Sharing the field among bonds: the XYZ model in a field on an infinite decorated chain of three sites per cell

Each site has a spin ½ with Pauli matrices X, Y, Z, and a string is a product of these. H is the sum of h over all shifts of the site numbers by multiples of 3. Enclose the ground-state energy per cell, e₀, for
  (a) h = −4X₁X₂ − Y₁Y₂ − 4X₂X₃ − Y₂Y₃ − 8X₂X₅ − 2Y₂Y₅ − 2Z₁ − 12Z₂ − 2Z₃
  (b) h = 2X₁X₂ − 2Y₁Y₂ − Z₁Z₂ + 2X₂X₃ + Y₂Y₃ − Z₂Z₃ + 3X₂X₅ − Z₂Z₅ − Z₁ − 6Z₂ − 6Z₃
  (c) h = −7X₁X₂ − Y₁Y₂ + Z₁Z₂ − 7X₂X₃ − Y₂Y₃ + Z₂Z₃ − 8X₂X₅ − 2Y₂Y₅ − 4Z₁ − 16Z₂ − 4Z₃
  (d) h = 3X₁X₂ − 2Y₁Y₂ + 2Z₁Z₂ + 3X₂X₃ − 2Y₂Y₃ + 2Z₂Z₃ − 3X₂X₅ + Z₂Z₅ − 8Z₁ − 8Z₂ − 8Z₃

Bounds are rounded outwards (lower ones down, upper ones up). Percentages come from the rounded numbers as printed.

(a) Giving each term its own lowest eigenvalue, e₀ ≥ −36. On one bond, ZZ = q = ±1 is conserved, so YY = −qXX and the second Z is q times the first. That leaves two anticommuting strings, so xXX + yYY + zZZ with fields −b and −b′ has the lowest level qz − √((x − qy)² + (b + qb′)²), listed below for q = 1 and then −1. Each site's field may be divided among its bonds so as to raise the total. Split h, up to shifts, into the left sides of
  −4X₁X₂ − Y₁Y₂ − 2Z₁ − 2Z₂ ≥ min(−√(3² + 4²), −√(5² + 0²)) = −5
  −4X₂X₃ − Y₂Y₃ − 2Z₂ − 2Z₃ ≥ −5
  −8X₂X₅ − 2Y₂Y₅ − 4Z₂ − 4Z₅ ≥ min(−√(6² + 8²), −√(10² + 0²)) = −10
So e₀ ≥ −20.

Both values of q tie on every bond, as these fields are tuned to make a product state exact. With ⟨Z⟩ = 1/2 and ⟨X⟩ = √3/2 on every site, ⟨h⟩ = −16·(3/4) − 16·(1/2) = −20. The bounds meet, so e₀ = −20.

(b) Term by term, e₀ ≥ −26. Split h, up to shifts, into the left sides of
  2X₁X₂ − 2Y₁Y₂ − Z₁Z₂ − Z₁ − (7/2)Z₂ ≥ min(−1 − √(4² + (9/2)²), 1 − √(0² + (5/2)²)) = −1 − √145/2
  2X₂X₃ + Y₂Y₃ − Z₂Z₃ + (1/2)Z₂ − 6Z₃ ≥ min(−1 − √(1² + (11/2)²), 1 − √(3² + (13/2)²)) = −1 − 5√5/2
  3X₂X₅ − Z₂Z₅ − Z₂ − 2Z₅ ≥ min(−1 − √(3² + 3²), 1 − √(3² + 1²)) = −1 − 3√2
So e₀ ≥ −3 − 3√2 − 5√5/2 − √145/2 ≥ −18.8537.

For an upper bound, take the state (unnormalized, with Z = 1 on ↑), repeated every three sites:
  5|↑↑↑⟩ − |↓↓↑⟩ on sites 1, 2 and 3, with ⟨Z₁⟩ = ⟨Z₂⟩ = ⟨Z₂Z₃⟩ = 12/13, ⟨X₂⟩ = ⟨X₂X₃⟩ = ⟨Y₂Y₃⟩ = 0, ⟨Z₃⟩ = ⟨Z₁Z₂⟩ = 1, ⟨X₁X₂⟩ = −5/13, ⟨Y₁Y₂⟩ = 5/13
A term's mean is the product of its parts' means in the blocks. This gives ⟨h⟩ = 2·(−5/13) − 2·(5/13) − 1 − 12/13 − (12/13)·(12/13) − 12/13 − 6·(12/13) − 6 = −2835/169 ≤ −16.7751.

Hence −18.8537 ≤ e₀ ≤ −16.7751, a gap of 12% of the trial energy's depth below the spectrum's mean (at 0). A ring of 12 sites gives −17.095 (uncertified).

(c) Term by term, e₀ ≥ −52. Split h, up to shifts, into the left sides of
  −7X₁X₂ − Y₁Y₂ + Z₁Z₂ − 4Z₁ − 4Z₂ ≥ min(1 − √(6² + 8²), −1 − √(8² + 0²)) = −9
  −7X₂X₃ − Y₂Y₃ + Z₂Z₃ − 4Z₂ − 4Z₃ ≥ −9
  −8X₂X₅ − 2Y₂Y₅ − 4Z₂ − 4Z₅ ≥ min(−√(6² + 8²), −√(10² + 0²)) = −10
So e₀ ≥ −28.

With ⟨Z⟩ = 1/2 and ⟨X⟩ = √3/2 on every site, ⟨h⟩ = −22·(3/4) + 2·(1/4) − 24·(1/2) = −28. The bounds meet, so e₀ = −28.

(d) Term by term, e₀ ≥ −42. Split h, up to shifts, into the left sides of
  3X₁X₂ − 2Y₁Y₂ + 2Z₁Z₂ − 8Z₁ − (3/2)Z₂ ≥ min(2 − √(5² + (19/2)²), −2 − √(1² + (13/2)²)) = 2 − √461/2
  3X₂X₃ − 2Y₂Y₃ + 2Z₂Z₃ − (3/2)Z₂ − 8Z₃ ≥ 2 − √461/2
  −3X₂X₅ + Z₂Z₅ − (5/2)Z₂ − (5/2)Z₅ ≥ min(1 − √(3² + 5²), −1 − √(3² + 0²)) = 1 − √34
So e₀ ≥ 5 − √34 − √461 ≥ −22.3019.

For an upper bound, take the state, repeated every three sites:
  6|↑↑↑⟩ − |↑↑↓⟩ + 3|↑↓↑⟩ − |↑↓↓⟩ − |↓↑↑⟩ − |↓↓↑⟩ on sites 1, 2 and 3, with ⟨Z₁⟩ = ⟨Z₃⟩ = 45/49, ⟨X₂⟩ = 40/49, ⟨Z₂⟩ = ⟨Z₁Z₂⟩ = ⟨Z₂Z₃⟩ = 27/49, ⟨X₁X₂⟩ = ⟨X₂X₃⟩ = −18/49, ⟨Y₁Y₂⟩ = ⟨Y₂Y₃⟩ = 6/49
This gives ⟨h⟩ = 3·(−18/49) − 2·(6/49) + 2·(27/49) + 3·(−18/49) − 2·(6/49) + 2·(27/49) − 3·(40/49)·(40/49) + (27/49)·(27/49) − 8·(45/49) − 8·(27/49) − 8·(45/49) ≤ −21.2873.

Hence −22.3019 ≤ e₀ ≤ −21.2873, a gap of 4.8% of the trial energy's depth below the spectrum's mean (at 0). A ring of 12 sites gives −21.639.